An interlayer exciton above a metal gate in a magnetic field

The carriers' planes are d = 0.5 apart, and the nearer is 5 from the gate, so v = 1/√(r² + 0.25) − 1/√(r² + 110.25). In excitonic units the relative motion in the continuum plane has H = −½∇² + V, with V = −v + 0.005r² for equal masses and zero pseudomomentum in a field B = 0.2. Enclose E, the lowest level with angular momentum m = 1.

Bounds are rounded outwards (lower ones down, upper ones up), and coefficients so as to raise the parabola. Gaps and percentages come from the printed numbers.

On radial functions, with measure r dr, H = −½(d²/dr² + (1/r)d/dr) + 0.5/r² + V. Near 0, v ≈ 40/21, and far out v ≈ 55/r³. Since V ≥ −1/r, the Coulomb level with no nodes, n = 3/2, gives E ≥ −1²/(2·1.5²) = −2/9. V is concave in r², so it lies below the parabola −0.3644 + 0.01934r² that touches at r = 3.2. Its frequency is ω = √0.03868, so E ≤ −0.3644 + 2ω ≤ 0.029.

The positive function ψ = r (r + 4.1)^(2.706) exp(−1.09r) has
  Hψ/ψ = V − 0.59405 + 0.645/r + 3.93954/(r + 4.1) − 2.308218/(r + 4.1)².
Interval arithmetic shows that this exceeds −0.064 everywhere, so by Barta's theorem E does too.
Some values, each from the unrounded v:
r | r·v | V | parabola | Hψ/ψ
0.08 | 0.150 | −1.88 | −0.364 | 6.40
0.3 | 0.486 | −1.62 | −0.363 | 0.713
0.7 | 0.747 | −1.06 | −0.355 | −0.0171
1 | 0.800 | −0.795 | −0.345 | −0.0600
2 | 0.783 | −0.372 | −0.287 | −0.0593
3 | 0.712 | −0.192 | −0.190 | −0.0622
4 | 0.636 | −0.0791 | −0.0550 | −0.0607
7 | 0.443 | 0.182 | 0.583 | 0.0160
10 | 0.309 | 0.469 | 1.57 | 0.207

Temple's E ≥ ⟨H⟩ − variance/(ρ − ⟨H⟩) needs a floor ρ under all but one level of m = 1. Counting nodes in a staircase below V gives ρ = 0.217. The trial φ = r (1 + r)exp(−r) has Hφ = r (2 − 0.5r)exp(−r) + Vφ, so ⟨H⟩ ≈ 0.25000 − 0.34882 + 0.04375 = −0.05507, the first term being kinetic, with variance 4.52e-4. Subtracting 4.52e-4/0.272 gives E ≥ −0.0568.

Lehmann's and Ritz's bounds from r (1 + αr)exp(−αr), with a geometric sequence of α chosen afresh in each row. The moments (uncertified) are Ritz's, and the variance is that of the mixture with the highest Temple bound. Gaps are relative to the last ⟨v⟩.
functions | first α | ratio | ⟨r⟩ | ⟨v⟩ | variance | lower | upper | gap/⟨v⟩ | seconds, given the α
1 | 1 | – | 2.70 | 0.349 | 4.5e-4 | −0.0568 | −0.0550 | 0.0053 | 0.005
2 | 1 | 3 | 2.70 | 0.349 | 3.3e-4 | −0.0563 | −0.0550 | 0.0038 | 0.007
3 | 1 | 1.3 | 2.78 | 0.339 | 1.5e-4 | −0.05575 | −0.05538 | 0.0011 | 0.009
5 | 0.9 | 1.2 | 2.76 | 0.339 | 6.3e-6 | −0.055634 | −0.055610 | 7.1e-5 | 0.01
8 | 0.6 | 1.3 | 2.76 | 0.339 | 5.5e-7 | −0.0556132 | −0.0556119 | 3.8e-6 | 0.02
12 | 0.5 | 1.2 | 2.76 | 0.339 | 9.9e-9 | −0.055612258 | −0.055612223 | 1.0e-7 | 0.02

So −0.055612258 ≤ E ≤ −0.055612223. Half of the variance comes from r < 1.8 with one function, and from r < 2.2 with 12. Relative to ⟨v⟩, the earlier lower bounds fall short of the best upper one by 49% (Coulomb) and 2.5% (Barta).

Varying d:
d | parabola | lower | upper
0.175 | 0.0282 | −0.07632 | −0.07629
0.35 | 0.0282 | −0.06594 | −0.06593
0.5 | 0.029 | −0.05562 | −0.05561
0.7 | 0.0309 | −0.04170 | −0.04168
1.4 | 0.0431 | 0.00084 | 0.00085